Five neutrons in the 0k17/2 shell with a schematic force: bounds on the lowest I = 31/2 level

Five neutrons occupy one j = 17/2 orbit, a finite basis of 18 states. In MeV,
H = −3 n₀ − n₂ + n₄ − 2 n₆ + 2 n₈ − n₁₀ − 3 n₁₂ − n₁₆,
where n_J counts the pairs of angular momentum J = 0, 2, …, 16. Bound E, the lowest of the 15 levels with total spin I = 31/2.

Bounds are rounded outwards (lower ones down, upper ones up), and the certificate's collected terms down. Gaps and percentages come from the printed numbers.

⟨H⟩ depends only on the mean n_J ≥ 0, so minimizing it under any conditions that every state obeys bounds E from below. There are 5·4/2 = 10 pairs, so E ≥ 10·(−3) = −30. Written as a sum over pairs, I² fixes X = 6 n₂ + 20 n₄ + 42 n₆ + 72 n₈ + 110 n₁₀ + 156 n₁₂ + 210 n₁₄ + 272 n₁₆ at I(I + 1) + 5·3·j(j + 1) = 1023/4 + 4845/4 = 1467. These sum rules still give −30.00, at n₀ = 31/52 and n₁₂ = 489/52.

The square of the rank-k multipole operator (k = 2, …, 17) can't be negative. Recoupled into pairs, it is G_k = 5 + 2 Σ R_k(J) n_J ≥ 0, with R_k(J) = −18{17/2 17/2 J; 17/2 17/2 k} (a 6j symbol). With v particles unpaired (the seniority), the quasi-spin Casimir gives n₀ = (5 − v)(15 − v)/36. The levels divide into 1 with v = 3 and 14 with v = 5, so n₀ ≤ 2/3.

Of these 17 inequalities the minimum violates three. Each step imposes the violated one that raises the bound most. Bounds come from the unrounded minima.
1. G₁₁ ≈ 5 − 2 n₀ + 0.9118 n₂ − 0.565 n₄ + 0.3878 n₆ − 0.3473 n₈ + 0.4639 n₁₀ − 0.6766 n₁₂ − 0.2446 n₁₄ − 0.0104 n₁₆ is −2.55 there. Imposing G₁₁ ≥ 0 gives E ≥ −27.64, at n₆ ≈ 1.34, n₁₂ ≈ 8.15 and n₁₆ ≈ 0.513. In its place, G₂ (which was −3.3) would give −28.22 and G₆ (which was −0.11) would give −29.89.
2. G₂ = 5 + (6460 n₀ + 5749 n₂ + 4195 n₄ + 2050 n₆ − 290 n₈ − 2285 n₁₀ − 3251 n₁₂ − 2360 n₁₄ + 1360 n₁₆)/3230 is −2.14 there. Imposing G₂ ≥ 0 gives E ≥ −26.35, at n₀ ≈ 0.3761, n₆ ≈ 1.431, n₁₂ ≈ 7.082 and n₁₆ ≈ 1.111. In its place, G₆ (which was −1.4) would give −26.74 and G₁₂ (which was −0.45) would give −27.19.
3. G₆ ≈ 5 + 2 n₀ + 0.6347 n₂ − 0.7703 n₄ − 0.4437 n₆ + 0.6201 n₈ + 0.2212 n₁₀ − 0.6705 n₁₂ + 0.518 n₁₄ − 0.7248 n₁₆ is −0.436 there. Imposing G₆ ≥ 0 gives E ≥ −26.26, at n₀ ≈ 0.350, n₂ ≈ 0.513, n₆ ≈ 0.694, n₁₂ ≈ 7.43 and n₁₆ ≈ 1.01.
Now all 17 hold. For a certificate, subtract the conditions with rounded multipliers, collect terms, and give all 10 pairs the lowest coefficient:
H ≥ H − 0.812 G₁₁ − 0.503 G₂ − 0.215 G₆ − 0.00648 (X − 1467)
≥ 1.8561 − 2.8120 n₀ − 2.8110 n₂ + 0.8415 n₄ − 2.8109 n₆ + 1.7272 n₈ − 1.7812 n₁₀ − 2.8111 n₁₂ − 0.9060 n₁₄ − 2.8101 n₁₆
≥ 1.8561 − 10·2.8120 ≥ −26.27. The unrounded certificate, which isn't printed, proves the stronger −26.26.
Leaving out one group at a time, the linear program falls to −27.64 without the even-rank G_k and to −26.97 without the odd-rank G_k, and can spare seniority.

Trial states in this sector bound E from above. The one of seniority 3, with n_J ≈ 0.67, 0.21, 0.36, 0.58, 1.52, 1.18, 1.89, 1.23, 2.36, gives E ≤ −9.17. One of greatest G₂, with n_J ≈ 0.15, 0.51, 1.18, 1.04, 1.29, 0.81, 0.77, 1.06, 3.21, gives E ≤ −5.59. The best I = 31/2 vector in 112 determinants (20 ms), with n_J ≈ 0.38, 0.28, 0.17, 1.32, 0.71, 0.90, 3.28, 1.02, 1.95, gives E ≤ −15.13. The best vector's excess of 11.14 MeV over −26.27 comes from the certificate's terms (multiplier times value in the unrounded state), led by 4.5392·0.709 for n₈ (29%), 0.812·2.59 for G₁₁ (19%), 1.906·1.02 for n₁₄ (17%), 0.503·3.39 for G₂ (15%) and 1.0308·0.895 for n₁₀ (8%).

For O of the form a†a†a† (T1) or a†a†a (T2), the three-body terms of O†O + OO† ≥ 0 cancel, which leaves 46 matrix conditions on the n_J, of size ≤ 9. Step 3 violates 17, above all T2 at rank 7/2. That one implies 89 n₀ + 24 n₂ + 19 n₄ + 18 n₆ + 108 n₈ + 30 n₁₀ − 28 n₁₂ + 50 n₁₄ − 16 n₁₆ ≥ 0, where step 3 has −168, and this cut alone gives −22.28. With all 46, a minimum (uncertified) has n_J ≈ 0.67, 0.28, 0.00, 1.08, 0.00, 0.85, 4.65, 1.14, 1.32.
conditions | E ≥ | gap | time
sum rules | −30.00 | 204% | <1 ms
linear program | −26.26 | 153% | 2 ms
+ T1 | −26.26 | 153% | 40 ms
+ T2 | −20.59 | 75% | 0.1 s
Gaps to the upper bound are shares of the 7.29 MeV of binding below −7.84, the mean energy of all states. So −20.59 ≤ E ≤ −15.13 MeV, with the lower bound from the T2 row, whose own certificate isn't printed.

Adding ⟨H⟩ ≤ −15.13 and extremizing each n_J encloses its mean in the true lowest state.
J | linear program | + T1, T2
0 | 0.00 to 0.67 | 0.00 to 0.67
2 | 0.00 to 2.66 | 0.00 to 1.70
4 | 0.00 to 2.13 | 0.00 to 1.26
6 | 0.00 to 4.47 | 0.00 to 3.25
8 | 0.00 to 2.37 | 0.00 to 1.87
10 | 0.00 to 5.27 | 0.00 to 3.53
12 | 0.00 to 7.76 | 1.03 to 5.41
14 | 0.00 to 4.31 | 0.00 to 3.73
16 | 0.00 to 4.80 | 0.16 to 3.59